Ring puckering of 4,4-dichlorocyclopentene

Let x measure the puckering of the five-membered ring in 4,4-dichlorocyclopentene (SMILES ClC1(Cl)CC=CC1), as mass-weighted distance from planarity along a relaxed path, in units of 3.2 √u Å. In cm⁻¹, on the whole line,

H = −1.65 d²/dx² + V, V = −1186x² + 350x⁴ + 140x⁶.

V was fitted to MP2/def2-TZVP energies for |x| ≤ 1.5 (rms error 2 cm⁻¹); the rounded numbers define H. Bound the lowest even and odd levels, E₀ and E₁, and their difference δ. All claims are about this model, not about experiment.

Bounds, including derived ones and any figure marked "at most", are rounded outwards (lower ones down, upper ones up). Ratios and the percentage come from the printed numbers.

V has minima of −697.40 at x = ±1.021, with harmonic quantum 147.2. A tangent to V as a function of x² is an oscillator that lies under it:

V ≈ −697.79 + 0.366199x² + (641.93 + 140x²)(x² − 1.0426)².

Dropping the last term gives E₀ ≥ −697.1, from −697.79 + √(1.65·0.366199). That falls short of the best upper bound below by 99.6% of the zero-point energy, 72.50. The tangent at x² = 1.0445 gives E₁ ≥ −693.9, from −700.91 + 3√(1.65·3.36171).

Bazley and Fox keep part of what was dropped: R² ≥ RPR for any projector P. For that take

V = −3640 + 1894x² + (910 + 140x²)(x² − 2)².

Its oscillator has states |n⟩ at −3640 + 55.9026(2n + 1), and R = x² − 2 has ⟨n|R|n⟩ = 0.01476(2n + 1) − 2 and ⟨n + 2|R|n⟩ = 0.01476√((n + 1)(n + 2)). The rest of V is 910R² + 140(xR)². With P on the first N states of a given parity (in the last square, on x times those), only finitely many levels move. For N = 1, R|0⟩ = −1.985|0⟩ + 0.02087|2⟩ and xR|1⟩ = −0.2376|0⟩ − 0.3284|2⟩ + 0.008783|4⟩, so the even block is

[10.3, −26.8, −0.3; −26.8, −3345.0, −0.4; −0.3, −0.4, −3136.9],

with lowest eigenvalue at least −3346; the first unmoved even level is −2913. The smaller of the two bounds E₀, and is still below the tangent bound. Upper ends in the table are Ritz values in the same N + 2 states.

The width, and δ, are taken from the bounds on E₀ and E₁ before rounding.

N | E₀ | width of E₀ | δ | time
1 | [−3346, −97] | 3200 | ≤ 3300 | 9 ms
7 | [−1955, −514] | 1400 | ≤ 1500 | 10 ms
14 | [−625.16, −624.88] | 0.27 | ≤ 0.27 | 20 ms
21 | [−624.8951646, −624.8951640] | 4.3×10⁻⁷ | ≤ 4.4×10⁻⁷ | 30 ms
28 | [−624.8951641, −624.8951640] | 3.7×10⁻¹² | [9.922×10⁻¹⁰, 9.965×10⁻¹⁰] | 50 ms
35 | [−624.8951641, −624.8951640] | 3.0×10⁻¹⁷ | [9.92831×10⁻¹⁰, 9.92832×10⁻¹⁰] | 70 ms

The two brackets separate at N = 28. At N = 14 the lower bound on E₀ is off by at most 0.27 and the upper one by at most 0.016. The last row also gives E₂ in [−485.35177, −485.35176] and E₃ in [−485.35177, −485.35176]. Since E₀ < V(0) = 0, the ground state of 4,4-dichlorocyclopentene dips at planarity; the higher eigenvalues of the last row's matrices show that exactly 12 levels lie below the barrier. The splitting is 29.764 to 29.765 Hz. The semiclassical estimate 147.2·exp(−24.572)/√(eπ) = 1.07×10⁻⁹, with the barrier integral at the harmonic level, is 1.08 times δ.

With the same V and other masses, and R chosen afresh for each:

change | kinetic coefficient | N | E₀ | δ | lower end/9.92831×10⁻¹⁰
D for H throughout | 1.31 | 40 | [−632.687, −632.686] | [2.8509×10⁻¹¹, 2.8510×10⁻¹¹] | 0.0287
T for H throughout | 1.09 | 40 | [−638.299, −638.298] | [1.2425×10⁻¹², 1.2426×10⁻¹²] | 0.00125

Gaps and ratios use the printed bounds unless stated. Intermediate decimals and uncertified values are each rounded from full precision. The final bounds are the row N = 35, and the worked block is the row N = 1.